Moment hierarchy for the transverse-field Ising ferromagnet on a modulated body-centred cubic lattice, J = (−0.2, −0.2, −1, −1), h = 6

Spins 1/2 with Pauli matrices X, Y, Z sit on an infinite body-centred cubic lattice with a periodic pattern of couplings. Its 3D cell has four sites (A1, A2, B1, B2), and A2(1,0,0) is A2 shifted by (1,0,0) cells. Each cell's 16 bonds form four symmetry classes:
class 1, J₁ = −0.2: A1–A2, A1–A2(1,0,0) (making chains)
class 2, J₂ = −0.2: B1–B2, B1–B2(−1,0,0), B1–B2(0,−1,0), B1–B2(−1,−1,0) (making sheets)
class 3, J₃ = −1: A1–A2(0,−1,0), A1–A2(1,−1,0) (making chains)
class 4, J₄ = −1: A1–B1, A1–B1(1,0,0), A1–B2(0,−1,−1), A1–B2(1,−1,−1), A2–B1(0,0,−1), A2–B1(1,0,−1), A2–B2, A2–B2(−1,0,0) (making sheets)
H = Σ J ZᵢZⱼ − h Σ Xᵢ counts each bond once, with h = 6. Bound the ground-state energy per site, e.

Bounds and proved ranges are rounded outwards (lower ends down, upper ends up), and a tiny safety margin can shift even round values. Gaps and percentages come from the printed numbers.

Let z₁, z₂, z₃, z₄ be the means of ⟨ZZ⟩ over each class and x(A), x(B) those of ⟨X⟩ over each letter's sites. Then e = −0.1 z₁ − 0.2 z₂ − 0.5 z₃ − 2z₄ − 3x(A) − 3x(B). A site's X term anticommutes with its half of its bonds, of norm 3.2 at an A site and 2.4 at a B site. Their squares add, so e ≥ −(1/2)√(6² + 3.2²) − (1/2)√(6² + 2.4²) ≥ −6.6311.

Any state bounds e from above. These repeat a unit along the given cell vectors, perhaps with commuting or disjoint gates on top, so that interval arithmetic can evaluate them on the infinite lattice.
optimized unit | repeated by | e ≤
four unentangled spins | (1,0,0) (0,1,0) (0,0,1) | −6 + 10⁻⁶
four spins with 16 commuting gates exp(−iθSᶻSᶻ), one a bond, in local axes | (1,0,0) (0,1,0) (0,0,1) | −6.1042
one 16-site cluster | (2,−1,−1) (1,1,0) (1,0,1) | −6.0681
one 16-site cluster joined by four 4-site gates | (1,1,0) (1,−1,0) (1,−1,−2) | −6.1033

The matrix ⟨P†Q⟩ over any list of operators is positive semidefinite in every state. A ground state averaged over symmetries keeps its energy, so entries can be equated under translations and 8 point operations, and many vanish or coincide by spin symmetries and time reversal. Optimizing over the remaining entries, or moments, is a semidefinite program, whose dual certificate is verified in interval arithmetic. Lists are centred on A1 and B1, with 1 included, and reach is the sum of an operator's sites' distances from the centre, in bonds. For example, with A1, A2, A2(0,−1,0), B1 as sites 0 to 3, the matrix's real part includes
P \ Q | Z₀ | Z₁ | Z₂ | Z₃ | iY₀
Z₀ | 1 | z₁ | z₃ | z₄ | x(A)
Z₁ | z₁ | 1 | ⟨Z₁Z₂⟩ | ⟨Z₁Z₃⟩ | 0
Z₂ | z₃ | ⟨Z₁Z₂⟩ | 1 | ⟨Z₂Z₃⟩ | 0
Z₃ | z₄ | ⟨Z₁Z₃⟩ | ⟨Z₂Z₃⟩ | 1 | 0
iY₀ | x(A) | 0 | 0 | 0 | 1

rung | operators added (how many at each centre) | moments | e ≥ | relative gap to −6.1042 | seconds
1 | X, Y, Z to reach 1 (27+27); H's own bond strings to reach 1 (8+8) | 87 | −6.1765 | 1.2% | <0.1
2 | X, Y, Z to reach 2 (105+105) | 357 | −6.1215 | 0.28% | 0.4
3 | other Pauli strings on bonds to reach 1 (64+64) | 937 | −6.1190 | 0.24% | 1
4 | X, Y, Z to reach 3 (273+273); H's own bond strings to reach 3 (64+64) | 3390 | −6.1146 | 0.17% | 19

Starting from rung 3's −6.1190, each group of operators is either dropped or extended by one shell, and the extensions' gains were used to choose rung 4:
operators | e ≥ if dropped | next reach (how many) | moments | e ≥ if extended
X, Y, Z | −6.1800 | 3 (273+273) | 2436 | −6.1147
H's own bond strings | −6.1190 | 3 (64+64) | 1793 | −6.1190
other Pauli strings on bonds | −6.1215 | not run | – | –
Dropping X, Y, Z costs most, 0.061 or 412% of that rung's gap. Of the extensions that were run, that of X, Y, Z gains most, 0.0043 or 29% of that rung's gap.

Rung 4 raises the −6.6311 found by hand to −6.1146, with a separate certificate that isn't printed. So −6.1146 ≤ e ≤ −6.1042, which is 0.1042 to 0.1146 below the unentangled state's −6. Quantum Monte Carlo on 1152 sites at temperature 1/10 gives an uncertified −6.1113 ± 0.0021. Minimizing and maximizing a mean under rung 3 and e ≤ −6.1042 bounds it too.
symmetry-averaged mean | rung 4, uncertified | best trial state | proved range
z₁ | 0.028 | 0.016 | −0.050 to 0.137
z₂ | 0.029 | 0.016 | −0.022 to 0.109
z₃ | 0.101 | 0.079 | not run
z₄ | 0.097 | 0.080 | not run
x(A) | 0.973 | 0.980 | not run
x(B) | 0.981 | 0.986 | 0.950 to 0.993
ZZ on A1–B2 (2 steps) | 0.017 | not run | −0.038 to 0.107
ZZ on A1–A1(1,0,0) (2 steps) | 0.044 | not run | −0.029 to 0.160
ZZ on A1–A1(0,0,1) (3 steps) | 0.015 | not run | −0.044 to 0.132
ZZ on A1–A2(−1,0,0) (3 steps) | 0.010 | not run | not run
ZZ on A1–A1(2,0,0) (4 steps) | 0.022 | not run | not run

At other values of h, rung 3 and a state with commuting gates, its repeating unit and angles chosen afresh for each row, give these bounds, beside some of the rung's uncertified means:
h | e ≥ | e ≤ | relative gap | x(A) | x(B) | ZZ on A1–B2
0 | −2.8001 | −2.7999 | 0.0071% | 0.00 | 0.00 | 1.00
2 | −3.1706 | −3.1653 | 0.17% | 0.33 | 0.41 | 0.86
4 | −4.3064 | −4.2743 | 0.75% | 0.73 | 0.80 | 0.40
8 | −8.0839 | −8.0789 | 0.062% | 0.99 | 0.99 | 0.01
10 | −10.0658 | −10.0634 | 0.024% | 0.99 | 0.99 | 0.005
14 | −14.0464 | −14.0455 | 0.0064% | 1.00 | 1.00 | 0.002